Is NCNCO linear or bent?

Let ρ be the departure of the C–N–C angle of NCNCO from 180°, in radians, and model the bend as motion in a whole plane with radius ρ. In cm⁻¹,

H = −1.4∇² + V, V = −2783.4ρ² + 2211.6ρ⁴.

V was fitted to MP2/def2-TZVPP energies along a relaxed scan, cut at ρ = 0.9 to suit the fit (rms error 5 cm⁻¹), and K = 1.4 comes from the mass-weighted length of that path's inner part; the rounded numbers define H. Its levels E(n, ℓ) have n radial nodes and angular momentum ℓ. Bound γ = 1 − 4[E(0,1) − E(0,0)]/[E(1,0) − E(0,0)], which is −1 for a harmonic linear molecule and +1 for a rigidly bent one. All claims are about this model, not about experiment.

Bounds, including derived ones, are rounded outwards (lower ones down, upper ones up). Slacks come from the printed numbers.

V is lowest, −875.76, at an angle of 134.5°. Put t = ρ². The uncertainty relation in sector ℓ is ⟨−∇²⟩⟨t⟩ ≥ (ℓ + 1)², so a line under V(t) gives a bound. V exceeds its tangent at t = b by 2211.6(t − b)². For ℓ = 0, b = 0.6301 gives −878.06 + 2√(1.4·3.65832), so E(0,0) ≥ −874. For ℓ = 1, b = 0.6324 gives −884.48 + 4√(1.4·13.83168), so E(0,1) ≥ −867. For ℓ = 2, b = 0.636 gives −894.58 + 6√(1.4·29.7552), so E(0,2) ≥ −856.

From above, the radial function ρ^p exp(−kt) has ⟨tʲ⟩ = (p + 1)…(p + j)/(2k)ʲ and kinetic energy 2Kk(1 + ℓ²/p), or 2Kk at ℓ = 0. For ℓ = 0, p = 18 and k = 15.5 give kinetic energy 43.40 and ⟨V⟩ = −1705.95 + 874.51, so E(0,0) ≤ −788.0. For ℓ = 1, p = 18 and k = 15.5 give kinetic energy 45.81 and ⟨V⟩ = −1705.95 + 874.51, so E(0,1) ≤ −785.6. For ℓ = 2, p = 18 and k = 15.4 give kinetic energy 52.70 and ⟨V⟩ = −1717.03 + 885.91, so E(0,2) ≤ −778.4.

Barta's bound, the least local energy Hψ/ψ of a nodeless radial function, can follow the shape of V. The function exp(−31.677t)(1 + 1.5t)^40 has local energy

(−158.609 − 6743.5t + 9333.28t² − 12271.1t³ + 4976.1t⁴)/(1 + 1.5t)²,

which dips to −790.35 at t = 0.46 and −790.33 at t = 0.77. The table gives its minimum, checked by Sturm's theorem, and each bound's slack, which is its distance to the opposite bound in the last row of the final table, relative to the zero-point energy 86.53.

ℓ | Barta's function | bound | slack | slack of the tangent | slack from above
0 | exp(−31.677t)(1 + 1.5t)^40 | −790.4 | 1.4% | 98% | 1.4%
1 | ρ exp(−32.715t)(1 + 1.33t)^43 | −787.78 | 1.1% | 93% | 1.4%
2 | ρ² exp(−33.6t)(1 + 1.19t)^46 | −780.8 | 1.4% | 88% | 1.4%

E(1,0) has a node, so Barta's bound does not reach it. Write V = −2124.02064 + 1551.336ρ² + 2211.6(ρ² − 0.98)², and replace the square of R = ρ² − 0.98 by RPR ≤ R², where P projects on N states of the oscillator in front, as Bazley and Fox do. That lowers every level and leaves a finite matrix. With Ritz values from above, in N + 1 states:

N | E(0,0) | E(0,1) | E(0,2) | E(1,0) | γ | time
3 | [−1475, −496] | [−1383, −555] | [−1291, −596] | [−1286, −174] | no bound | 10 ms
6 | [−937, −760] | [−859, −772] | [−799, −773] | [−726, −515] | [−19, 1] | 20 ms
9 | [−790.8, −789.0] | [−787.38, −786.71] | [−779.72, −779.55] | [−627.5, −619.3] | [0.898, 0.963] | 20 ms
12 | [−789.2368, −789.2276] | [−786.8131, −786.8114] | [−779.58703, −779.58646] | [−620.08, −619.92] | [0.94264, 0.94296] | 20 ms
15 | [−789.22910, −789.22908] | [−786.81172, −786.81169] | [−779.58656, −779.58653] | [−619.94947, −619.94882] | [0.942877, 0.942880] | 30 ms

So in this model NCNCO is close to the bent limit. Its ground level lies below the barrier to linearity, by about 789 cm⁻¹. E(1,0) − E(0,2), which is zero for an oscillator, lies in [159.63, 159.64].

Gaps and ratios use the printed bounds unless stated. Intermediate decimals and uncertified values are each rounded from full precision. The verdict uses the row N = 15.